Stretching zero-point energy of FSI

Consider the 2 bonds of FSI, leaving out all other motion: 1 is S–F (1.629 Å, a = 1.93 Å⁻¹); 2 is S–I (2.388 Å, a = 1.43 Å⁻¹). With Δrᵢ a bond's extension and aᵢ its Morse parameter, let xᵢ = aᵢΔrᵢ ∈ ℝ, pᵢ = −i∂/∂xᵢ and yᵢ = 1 − exp(−xᵢ). Wilson's kinetic matrix and B3LYP/def2-TZVPP force constants, rounded and without couplings under 0.4%, give symmetric matrices g and f. In cm⁻¹, H = p·gp + y·fy, with

p·gp = 5.27p₁² + 1.35p₂² − 0.62p₁p₂,
y·fy = 27600y₁² + 23300y₂² + 5600y₁y₂.

Bound its lowest eigenvalue E. All claims are about this model, not about experiment.

Bounds, including any figure marked "at least" or "at most", are rounded outwards (lower ones down, upper ones up); within lower bounds, ε and d·η/2 are rounded up, and the bonds' energies down, while the full N is shrunk slightly. The percentages below come from the printed numbers.

Uncoupled, each bond would be a Morse oscillator with energy √(gᵢᵢfᵢᵢ) − gᵢᵢ/4, in all 380.064 + 177.018 = 557.082. Since |2gᵢⱼpᵢpⱼ| ≤ ε(gᵢᵢpᵢ² + gⱼⱼpⱼ²) for ε = |gᵢⱼ|/√(gᵢᵢgⱼⱼ), and likewise for f, paying for the cross terms leaves the shares (0.883, 0.883) of the gᵢᵢ and (0.889, 0.889) of the fᵢᵢ. So E ≥ 336.73 + 156.83 = 493.56, and with one quantum in bond 2 the next level is at least 805.45.

Completing a square with any vector field F(x) gives p·gp ≥ div F − F·g⁻¹F. Take F = N(y − η) for a matrix N with diagonal d, so that div F = Σdᵢ(1 − yᵢ), and put η = f⁻¹d/2. What remains is a quadratic form, and

E ≥ tr N − d·η/2 whenever f − Nᵀg⁻¹N ⪰ 0.

For N = diag(378.1, 175.5) that matrix has the pivots 101, 3.68, and E ≥ 553.6 − 1.50. The choice N = √(gf) makes the matrix vanish. Its trace is half the sum of the harmonic frequencies 351.6, 759.7, which before their rounding is at least 555.6195. It has d = (380.40, 175.22) and η = (0.00659, 0.00297), whose unrounded values give d·η/2 ≤ 1.5135. A rounded version that passes the test exactly is N = [380.39, 13.56; −8.6, 175.22], which gives 554.096.

From above, take the product of exp(−bᵢ(1 − mᵢ)xᵢ + bᵢyᵢ), with b = (72.37, 131.4) and means ⟨y⟩ = m = (0.0066, 0.00301). Its energy is 277.86 (kinetic) + 277.82 (variances) + 1.52 (m·fm). Ritz's method multiplies it by polynomials in y. Each distance below is to the best opposite bound, 554.111231 or 554.111297, relative to the anharmonic correction 1.5135.

method | bound | distance | time
N diagonal | ≥ 552.10 | 133% | 20 ms
N full (4 entries) | ≥ 554.1060 | 0.35% | 2 ms
degree 0 (1 function) | ≤ 557.3 | 211% | 10 ms
degree 2 (6 functions) | ≤ 554.143 | 2.1% | 10 ms
degree 4 (15 functions) | ≤ 554.11174 | 0.034% | 20 ms
degree 6 (28 functions) | ≤ 554.111297 | 0.0044% | 10 ms

Temple's inequality, with the variance 0.01619 at degree 6 and the next level's bound 805.45, gives E ≥ 554.111231. That beats the full N. So 554.111231 ≤ E ≤ 554.111297 for FSI, and the uncoupled value is too high by at least 2.9.

Relative to the diagonal, bonds 1 and 2 are coupled by −0.116 in g and 0.110 in f, and their y's have correlation −0.105 in the Ritz state. Ignoring it costs at most 2.1 from below (N diagonal) and at most 3.2 from above (a product).

Gaps and ratios use the printed bounds unless stated. Intermediate decimals and uncertified values are each rounded from full precision. The final lower bound is from Temple's inequality. The rounded N that is printed proves less.